Temple's inequality for atoms coupled to cavities on a wheel with five spokes

The bonds ⟨ij⟩ are 1–2, 1–5, 1–6, 2–3, 2–6, 3–4, 3–6, 4–5, 4–6, 5–6. N bosonic excitations hop by −Σ t(bᵢ†bⱼ + bⱼ†bᵢ). On sites 1, 2, 3, 4 and 5 a two-level atom holds at most one, at energy δ, and elsewhere a cavity holds any number, at energy 0. Enclose the lowest eigenvalue E₀ for
  (a) N = 3; t = 1; δ = −6
  (b) N = 3; t = 1; δ = −1
  (c) N = 3; t = 3; δ = −8

Bounds on energies and overlaps are rounded outwards (lower ones down, upper ones up). Percentages come from the rounded numbers as printed.

(a) Use the symmetric wavefunction ψ of the N positions, labelled by the sites' occupations. A hop from a site with n bosons then carries a factor n. No off-diagonal element is positive, so by Perron–Frobenius some ground state is nonnegative and has every symmetry. Up to the site permutations (1 2 3 4 5) and (1 2)(3 5), the amplitudes (with their weights) are ψ₁ on 111000 (30), ψ₂ on 110100 (30), ψ₃ on 110001 (30), ψ₄ on 101001 (30), ψ₅ on 100002 (15), ψ₆ on 000003 (1). The weight w counts the configurations that share an amplitude, times N!/Π nᵢ!. H is symmetric for the squared norm Σ wψ², and ⟨H⟩ = Σ wψ(Hψ)/Σ wψ². On the amplitudes, H acts as
  (Hψ)₁ = −18ψ₁ − 2ψ₂ − 2ψ₃ − ψ₄
  (Hψ)₂ = −2ψ₁ − 20ψ₂ − ψ₃ − 2ψ₄
  (Hψ)₃ = −2ψ₁ − ψ₂ − 12ψ₃ − 2ψ₄ − 2ψ₅
  (Hψ)₄ = −ψ₁ − 2ψ₂ − 2ψ₃ − 14ψ₄ − 2ψ₅
  (Hψ)₅ = −4ψ₃ − 4ψ₄ − 8ψ₅ − ψ₆
  (Hψ)₆ = −15ψ₅

Delete row and column 2. What is left maps (5, 3, 3, 3, 3) to (−99, −58, −59, −51, −45), so none of its levels is below the smallest entry-by-entry ratio of the second vector to the first (Barta). By interlacing, the second level of these equations is at least β = −99/5. Then ⟨(H − E₀)(H − β)⟩ ≥ 0 gives E₀ ≥ ⟨H⟩ − σ²/(β − ⟨H⟩), for a state of variance σ² with ⟨H⟩ < β (Temple), while E₀ ≤ ⟨H⟩.

ψ = (3, 4, 1, 2, 1, 1) has Hψ = (−66, −91, −28, −43, −21, −15), and
  ⟨ψ|ψ⟩ = 270 + 480 + 30 + 120 + 15 + 1 = 916
  ⟨ψ|Hψ⟩ = −5940 − 10920 − 840 − 2580 − 315 − 15 = −20610
  ⟨Hψ|Hψ⟩ = 130680 + 248430 + 23520 + 55470 + 6615 + 225 = 464940
So ⟨H⟩ = −20610/916 = −45/2 = −22.5 and σ² = 464940/916 − (20610/916)² ≈ 1.3264. In terms of the three sums, Temple's bound is (β⟨ψ|Hψ⟩ − ⟨Hψ|Hψ⟩)/(β⟨ψ|ψ⟩ − ⟨ψ|Hψ⟩), so E₀ ≥ [−(99/5)·(−20610) − 464940]/[−(99/5)·916 + 20610] = −5265/229 ≥ −22.9913.

ψ = (6, 9, 3, 4, 2, 1) has Hψ = (−136, −203, −69, −90, −45, −30), and
  ⟨ψ|ψ⟩ = 1080 + 2430 + 270 + 480 + 60 + 1 = 4321
  ⟨ψ|Hψ⟩ = −24480 − 54810 − 6210 − 10800 − 1350 − 30 = −97680
  ⟨Hψ|Hψ⟩ = 554880 + 1236270 + 142830 + 243000 + 30375 + 900 = 2208255
So ⟨H⟩ = −97680/4321 ≤ −22.6058 and σ² = 2208255/4321 − (97680/4321)² ≈ 0.0261. Then E₀ ≥ [−(99/5)·(−97680) − 2208255]/[−(99/5)·4321 + 97680] ≥ −22.6152. This state's squared overlap with the ground state is at least (β − ⟨H⟩)/(β − E₀) (Eckart), and so by the lower bound at least 0.996.

Hence −22.6152 ≤ E₀ ≤ −22.6058, a gap of 0.20% of the trial energy's depth below the best unsymmetrized configuration (at −18). Numerically (uncertified) E₀ ≈ −22.60801, so the lower bound has 76% of the slack.

(b) Now
  (Hψ)₁ = −3ψ₁ − 2ψ₂ − 2ψ₃ − ψ₄
  (Hψ)₂ = −2ψ₁ − 5ψ₂ − ψ₃ − 2ψ₄
  (Hψ)₃ = −2ψ₁ − ψ₂ − 2ψ₃ − 2ψ₄ − 2ψ₅
  (Hψ)₄ = −ψ₁ − 2ψ₂ − 2ψ₃ − 4ψ₄ − 2ψ₅
  (Hψ)₅ = −4ψ₃ − 4ψ₄ − 3ψ₅ − ψ₆
  (Hψ)₆ = −15ψ₅

Delete row and column 5. What is left maps (4, 5, 3, 4, 1) to (−32, −44, −27, −36, 0), so β = −9.

ψ = (1, 2, 2, 2, 3, 4) has Hψ = (−13, −18, −18, −23, −29, −45), and
  ⟨ψ|ψ⟩ = 30 + 120 + 120 + 120 + 135 + 16 = 541
  ⟨ψ|Hψ⟩ = −390 − 1080 − 1080 − 1380 − 1305 − 180 = −5415
  ⟨Hψ|Hψ⟩ = 5070 + 9720 + 9720 + 15870 + 12615 + 2025 = 55020
So ⟨H⟩ = −5415/541 ≤ −10.0092 and σ² = 55020/541 − (5415/541)² ≈ 1.5156. Then E₀ ≥ [−9·(−5415) − 55020]/[−9·541 + 5415] = −2095/182 ≥ −11.5110.

ψ = (5, 7, 7, 9, 11, 16) has Hψ = (−52, −70, −71, −91, −113, −165), and
  ⟨ψ|ψ⟩ = 750 + 1470 + 1470 + 2430 + 1815 + 256 = 8191
  ⟨ψ|Hψ⟩ = −7800 − 14700 − 14910 − 24570 − 18645 − 2640 = −83265
  ⟨Hψ|Hψ⟩ = 81120 + 147000 + 151230 + 248430 + 191535 + 27225 = 846540
So ⟨H⟩ = −83265/8191 ≤ −10.1654 and σ² = 846540/8191 − (83265/8191)² ≈ 0.0141. Then E₀ ≥ [−9·(−83265) − 846540]/[−9·8191 + 83265] ≥ −10.1776. This state's squared overlap with the ground state is at least 0.989.

Hence −10.1776 ≤ E₀ ≤ −10.1654, a gap of 0.17% of the trial energy's depth below the best unsymmetrized configuration (at −3). Numerically E₀ ≈ −10.1675, so the lower bound has 83% of the slack.

(c) Now
  (Hψ)₁ = −24ψ₁ − 6ψ₂ − 6ψ₃ − 3ψ₄
  (Hψ)₂ = −6ψ₁ − 30ψ₂ − 3ψ₃ − 6ψ₄
  (Hψ)₃ = −6ψ₁ − 3ψ₂ − 16ψ₃ − 6ψ₄ − 6ψ₅
  (Hψ)₄ = −3ψ₁ − 6ψ₂ − 6ψ₃ − 22ψ₄ − 6ψ₅
  (Hψ)₅ = −12ψ₃ − 12ψ₄ − 14ψ₅ − 3ψ₆
  (Hψ)₆ = −45ψ₅

Delete row and column 4. What is left maps (4, 5, 3, 2, 3) to (−144, −183, −99, −73, −90), so β = −183/5.

ψ = (3, 4, 3, 3, 3, 3) has Hψ = (−123, −165, −114, −135, −123, −135), and
  ⟨ψ|ψ⟩ = 270 + 480 + 270 + 270 + 135 + 9 = 1434
  ⟨ψ|Hψ⟩ = −11070 − 19800 − 10260 − 12150 − 5535 − 405 = −59220
  ⟨Hψ|Hψ⟩ = 453870 + 816750 + 389880 + 546750 + 226935 + 18225 = 2452410
So ⟨H⟩ = −59220/1434 = −9870/239 ≤ −41.2970 and σ² = 2452410/1434 − (59220/1434)² ≈ 4.7402. Then E₀ ≥ [−(183/5)·(−59220) − 2452410]/[−(183/5)·1434 + 59220] ≥ −42.3063.

ψ = (11, 15, 10, 13, 11, 12) has Hψ = (−453, −624, −415, −535, −466, −495), and
  ⟨ψ|ψ⟩ = 3630 + 6750 + 3000 + 5070 + 1815 + 144 = 20409
  ⟨ψ|Hψ⟩ = −149490 − 280800 − 124500 − 208650 − 76890 − 5940 = −846270
  ⟨Hψ|Hψ⟩ = 6156270 + 11681280 + 5166750 + 8586750 + 3257340 + 245025 = 35093415
So ⟨H⟩ = −846270/20409 ≤ −41.4655 and σ² = 35093415/20409 − (846270/20409)² ≈ 0.1167. Then E₀ ≥ [−(183/5)·(−846270) − 35093415]/[−(183/5)·20409 + 846270] ≥ −41.4896. This state's squared overlap with the ground state is at least 0.995.

Hence −41.4896 ≤ E₀ ≤ −41.4655, a gap of 0.14% of the trial energy's depth below the best unsymmetrized configuration (at −24). Numerically E₀ ≈ −41.4697, so the lower bound has 83% of the slack.